Cutting a C₂₀H₁₂ hydrocarbon with one square and four hexagons into fragments: lower bounds in the Hubbard model

The molecule is C₂₀H₁₂, with the SMILES C1=Cc2cc3c4ccccc4c4ccccc4c3cc21. Its 20 carbons, numbered in that order, have one π orbital each, and the 24 bonds are 1–2–…–20, 1–20, 3–20, 5–18, 6–11 and 12–17. The Hamiltonian is H = −t Σ hᵢⱼ + U Σ nᵢ↑nᵢ↓, where hᵢⱼ = Σσ (c†ᵢσ cⱼσ + h.c.) hops along a bond. Here t = 1 and U = 2, so energies are in units of t.

We bound E₀, the lowest energy of this finite lattice model with 20 π electrons, using interacting pieces of at most six atoms.

Bounds are rounded outwards (lower ones down, upper ones up), unless marked “about”. Gaps and percentages come from the printed numbers.

From above, the best determinant found, which breaks spin symmetry with |n↑ − n↓| up to 0.56, gives −17.819 and a matrix-product state of bond dimension 300 gives E₀ ≤ −19.088, with a hopping energy of −26.3. For a lower bound, put xᵢ = nᵢ − 1 and qᵢ = xᵢ²/2. Since Σxᵢ = 0, the on-site terms equal 2Σqᵢ. If H is cut into pieces, E₀ is at least the sum of their lowest eigenvalues, each taken over all electron numbers N and spins S (Anderson's bound).

Start with the squares and hexagons. Each term is shared equally among those of the five pieces that contain it. Like pieces share a row.

piece | how many | N, S | energy ≥
−(h₁₂ + h₁,₂₀ + h₂₃) − (1/2)h₃,₂₀ + 2(q₁ + q₂) + q₃ + q₂₀ | 1 | 4, 0 | −2.9193
−(h₃₄ + h₄₅ + h₁₈,₁₉ + h₁₉,₂₀) − (1/2)(h₃,₂₀ + h₅,₁₈) + q₃ + q₅ + q₁₈ + q₂₀ + 2(q₄ + q₁₉) | 1 | 6, 0 | −4.9636
−(h₅₆ + h₁₁,₁₂ + h₁₇,₁₈) − (1/2)(h₅,₁₈ + h₆,₁₁ + h₁₂,₁₇) + q₅ + q₆ + q₁₁ + q₁₂ + q₁₇ + q₁₈ | 1 | 6, 0 | −5.1143
−(h₆₇ + h₇₈ + h₈₉ + h₉,₁₀ + h₁₀,₁₁) − (1/2)h₆,₁₁ + q₆ + q₁₁ + 2(q₇ + q₈ + q₉ + q₁₀) | 2 | 6, 0 | −5.2204

So E₀ ≥ −2.9193 − 4.9636 − 5.1143 − 2×5.2204 = −23.4380. The pieces' ground states disagree: ⟨h₃,₂₀⟩ is −0.24 in {1, 2, 3, 20} but 1.13 in {3, 4, 5, 18, 19, 20} (the symmetry-averaged trial state has 0.92), and ⟨q₃⟩ is 0.144 in {1, 2, 3, 20} but 0.195 in {3, 4, 5, 18, 19, 20} (the trial state has 0.181). Moving a little of a term to the piece where it contributes the higher energy raises the sum.

The next table tunes the shares, then adds a free-electron piece that spans the whole graph (its minimum is −Σ|one-electron levels|), and then lets overlapping pieces trade terms Sᵢ·Sⱼ, xᵢxⱼ and longer hops that cancel in the sum. A piece that lies inside a larger one is dropped.

pieces | how many | atoms in each | equal | tuned | free piece | trades | gap/hopping energy | seconds
bonds | 24 | 2 | −39.06 | −39.04 | −25.21 | −25.21 | 23% | 1.8
stars (an atom and its neighbours) | 20 | 3–4 | −24.06 | −22.25 | −21.77 | −21.75 | 10% | 2.8
connected triples | 36 | 3 | −26.75 | −25.41 | −22.61 | −22.55 | 13% | 6.8
squares and hexagons | 5 | 4–6 | −23.44 | −22.96 | −21.40 | −21.27 | 8.3% | 7.3
connected sets of four | 60 | 4 | −26.77 | −21.58 | −21.38 | −20.69 | 6.1% | 41
bonds with all their neighbours | 21 | 4–6 | −23.88 | −21.29 | −21.09 | −19.95 | 3.3% | 43

For the bonds with all their neighbours, the three steps remove 54%, 4% and 24% of the equal shares' gap. The connected sets of four end above the squares and hexagons, although the latter have up to six atoms. Without the free piece, the tuned bonds do worse than simply dropping U, which gives about −27.72.

Here is a whole certificate on the bonds with all their neighbours, with the shares from the column “free piece” rounded. Two pieces are left with no terms. Copies are images under the twofold symmetry of H. A piece's slack is its mean in the symmetry-averaged trial state less its bound.

piece | copies | N, S | energy ≥ | slack
−0.92h₁₂ − 0.81(h₁,₂₀ + h₂₃) − 0.31(h₃₄ + h₁₉,₂₀) − 0.8h₃,₂₀ + 2(q₁ + q₂) + 1.78(q₃ + q₂₀) − 0.01(q₄ + q₁₉) | 1 | 6, 0 | −2.773 | 0.140
−0.41h₃₄ − 0.61h₄₅ − 0.24h₅₆ − 0.29h₅,₁₈ + 0.22q₃ + 2.01q₄ + 1.73q₅ − 0.05q₆ + 0.11q₁₈ | 2 | 4, 0 or 6, 0 | −1.185 | 0.209
−0.01(h₄₅ + h₅,₁₈) − 0.03h₅₆ − 0.02(h₆₇ + h₆,₁₁) + 0.09q₅ + 0.11q₆ + 0.01q₇ | 2 | tie, 5 to 7 electrons | −0.063 | 0.012
−0.01(h₄₅ + h₅,₁₈ + h₁₈,₁₉) + 0.03(q₅ + q₁₈) | 1 | 4, 0 | −0.032 | 0.012
−0.18(h₅₆ + h₆,₁₁) − 0.42h₆₇ − 0.22h₇₈ + 0.04q₅ + 1.14q₆ + 1.03q₇ + 0.17q₈ + 0.01q₁₁ | 2 | 5, 1/2 | −0.779 | 0.116
−0.14h₅₆ − 0.17h₆₇ − 0.28h₆,₁₁ − 0.16h₁₀,₁₁ − 0.12h₁₁,₁₂ + 0.87q₆ + 0.06q₇ + 0.07q₁₀ + 0.82q₁₁ − 0.02q₁₂ | 2 | 6, 0 | −0.641 | 0.095
−0.07h₆₇ − 0.36h₇₈ − 0.25h₈₉ − 0.08q₆ + 0.66q₇ + 0.89q₈ + 0.23q₉ | 2 | 4, 0 | −0.610 | 0.063
−0.15(h₆,₁₁ + h₁₁,₁₂) − 0.23h₉,₁₀ − 0.39h₁₀,₁₁ + 0.01(q₆ + q₁₂) + 0.17q₉ + 1.04q₁₀ + 1.01q₁₁ | 2 | 5, 1/2 | −0.722 | 0.107
−0.04(h₆,₁₁ + h₁₂,₁₇) − 0.06(h₁₀,₁₁ + h₁₂,₁₃) − 0.09h₁₁,₁₂ + 0.02(q₁₀ + q₁₃) + 0.29(q₁₁ + q₁₂) | 1 | 6, 0 | −0.214 | 0.036
−0.19h₇₈ − 0.21h₈₉ − 0.05h₉,₁₀ + 0.24q₇ + 0.6q₈ + 0.34q₉ − 0.07q₁₀ | 2 | 4, 0 | −0.407 | 0.041
−0.35h₈₉ − 0.5h₉,₁₀ − 0.1h₁₀,₁₁ + 0.34q₈ + 1.26q₉ + 0.94q₁₀ − 0.12q₁₁ | 2 | 4, 0 | −0.845 | 0.091
−0.08h₁₂ − 0.19(h₁,₂₀ + h₂₃ + h₈₉ + h₁₄,₁₅) − 0.28(h₃₄ + h₁₉,₂₀) − 0.2h₃,₂₀ − 0.37(h₄₅ + h₁₁,₁₂ + h₁₈,₁₉) − 0.41(h₅₆ + h₁₇,₁₈) − 0.39h₅,₁₈ − 0.32(h₆₇ + h₁₆,₁₇) − 0.33(h₆,₁₁ + h₁₂,₁₇) − 0.23(h₇₈ + h₁₅,₁₆) − 0.22(h₉,₁₀ + h₁₃,₁₄) − 0.29(h₁₀,₁₁ + h₁₂,₁₃) | 1 | free | −7.590 | 0.366

So E₀ ≥ −2.773 − 2×1.185 − 2×0.063 − 0.032 − 2×0.779 − 2×0.641 − 2×0.610 − 2×0.722 − 0.214 − 2×0.407 − 2×0.845 − 7.590 = −21.113. The slacks of all copies add up to 2.022, which is this certificate's gap up to rounding, and 21% of that lies in the piece on {3, 4, 5, 6, 18} and its image. The best entry in the table of all the cuts gives −19.95 ≤ E₀ ≤ −19.088.